TE gap above band 9 of a hexagonal photonic crystal of round holes, with plane group p6

Light in the plane of an infinite crystal obeys −∇·(∇H/ε) = (2πν)² H, for the field perpendicular to the plane, where ν is 1 over the vacuum wavelength. The cell is spanned by two unit vectors 120° apart. With centres in fractional coordinates, ε = 1 in discs of radius 0.15 centred at (0.15, 0.7), (0.3, 0.45), (0.45, 0.15), (0.55, 0.85), (0.7, 0.55) and (0.85, 0.3); and ε = 12 elsewhere. Bound max ν₉(k) and min ν₁₀(k) over the Brillouin zone.

Bounds, including that on |k|, are rounded outwards (lower ones down, upper ones up). So are the percentages that bound gap/midgap, which come from the printed bounds on ν.

Wave vectors are listed in the reciprocal basis, so exp(2πi G·r) is periodic for integers G = (h, j), and |G|² = (4/3)[h² + hj + j²]. The discs fill f = 6×π×0.15²/(√3/2) ≈ 0.4897 of the cell. So 1/ε has mean 0.5322 and Fourier coefficients (11/12) × f F S, where F = 2J₁(x)/x at x = 2π|G| × radius, and S is the mean of exp(−2πi G·r) over the centres. These are the first few, with each entry calculated from unrounded values:

G | G² | x | F | S | coefficient
(1, 0) | 4/3 | 1.09 | 0.859 | −0.224 | −0.0864
(1, 1) | 4 | 1.88 | 0.617 | −0.074 | −0.0204
(2, 0) | 16/3 | 2.18 | 0.514 | −0.103 | −0.0238
(1, 2) | 28/3 | 2.88 | 0.266 | −0.214 | −0.0255
(2, 1) | 28/3 | 2.88 | 0.266 | 0.967 | 0.1154
(3, 0) | 12 | 3.26 | 0.144 | −0.243 | −0.0157
(2, 2) | 16 | 3.77 | 0.013 | −0.333 | −0.0020

Write [g] for a function's matrix in the kept plane waves. Ritz's method, with [1/ε], gives upper bounds. By Cauchy–Schwarz, multiplication by a positive g is at least the operator that is [1/g]⁻¹ on those waves and 0 on the rest. Apply that to g = 1/ε − 1/c, with a constant c > 12. The omitted waves then decouple and see ε = c. So replacing [1/ε] by 1/c + [1/g]⁻¹ gives lower bounds, so long as each omitted wave has |k + G|² ≥ cν².

Symmetry and time reversal leave 1/6 of the zone, a triangle with corners Γ = (0, 0), K′ = (2/3, −1/3) and K = (1/3, 1/3). There |k| ≤ 0.667, so c = (least omitted |G| − 0.667)²/0.92², rounded down, serves up to ν = 0.92. The usual inverse rule, [ε]⁻¹, is the limit c → ∞, which has no such guarantee. Where a coarse search puts the edges:

waves | next G² | c | ν₉ at Γ | ν₁₀ at M = (1/2, 0) | ν₁₀ by the inverse rule | time
19 | 28/3 | 6.73 | ≤ 1.331, no lower bound | ≤ 1.353, no lower bound | 0.876 | 4 ms
61 | 76/3 | 22.5 | [0.699, 0.899] | [0.812, 1.014] | 0.848 | 10 ms
199 | 76 | 76.5 | [0.724, 0.829] | [0.849, 0.919] | 0.853 | 51 ms
595 | 676/3 | 243 | [0.728, 0.766] | [0.854, 0.889] | 0.855 | 0.7 s

With 595 waves, the symmetry points and corners have:

k | vacuum ν² | ν₉ | ν₁₀
Γ | 0, 4/3 (×6), 4 (×6) | [0.728, 0.766] | [0.864, 0.902]
M = (1/2, 0) | 1/3 (×2), 1 (×2), 7/3 (×4), 3 (×2) | [0.712, 0.750] | [0.854, 0.889]
K′ | 4/9 (×3), 16/9 (×3), 28/9 (×6) | [0.686, 0.719] | [0.865, 0.903]

The quadratic form is convex in k. So on a triangle, the top Ritz value in the centre's nine lowest states is greatest at a corner, and bounds ν₉ from above. Five triangles give ν₉ ≤ 0.791:

corners | its ν there
Γ, (1/3, −1/6), (1/6, 1/6) | 0.789, 0.770, 0.770
(1/6, 1/6), (1/3, −1/6), (1/3, 1/12) | 0.765, 0.776, 0.753
(1/6, 1/6), (1/3, 1/12), K | 0.758, 0.756, 0.734
(1/3, −1/6), (1/2, 0), K | 0.791, 0.756, 0.767
(1/3, −1/6), K′, (1/2, 0) | 0.764, 0.738, 0.770

For ν₁₀, take the lower-bound form, replace it by its tangent in k at the centre, and add a large penalty, of rank nine, on its own nine lowest states there. The least eigenvalue is then at most ν₁₀², and concave in k, so it's least at a corner. Five triangles give ν₁₀ ≥ 0.843:

corners | its ν there
Γ, (1/3, −1/6), (1/6, 1/6) | 0.856, 0.851, 0.854
(1/6, 1/6), (1/3, −1/6), (1/3, 1/12) | 0.857, 0.851, 0.855
(1/6, 1/6), (1/3, 1/12), K | 0.855, 0.855, 0.854
(1/3, −1/6), (1/2, 0), K | 0.843, 0.850, 0.844
(1/3, −1/6), K′, (1/2, 0) | 0.853, 0.854, 0.845

Now bisect the worst cell repeatedly, each half keeping its parent's bound if that is better.

triangles | max ν₉ ≤ | min ν₁₀ ≥ | gap/midgap ≥ | time
1 + 1 | 0.830 | 0.818 | not proved | 0.4 s
5 + 5 | 0.791 | 0.843 | 6.3% | 2.3 s
20 + 20 | 0.768 | 0.853 | 10.4% | 9.6 s
80 + 20 | 0.766 | 0.853 | 10.7% | 15 s

So 0.766 < ν < 0.853 has no TE mode. Conversely ν₉ ≥ 0.728 at Γ and ν₁₀ ≤ 0.889 at M = (1/2, 0), which encloses both edges and limits the ratio to 20.0%. Before rounding, the cutoff's uncertainty in those two levels makes up nearly all of the enclosures' combined width. Those two Ritz states hold 88% and 87% of their electric energy where ε = 12.

With 301 waves and other sizes:

radius | max ν₉ | min ν₁₀
0.12 | [0.658, 0.684] | [0.741, 0.799]
0.14 | [0.698, 0.740] | [0.814, 0.873]
0.16 | [0.763, 0.882] | [0.888, 0.973]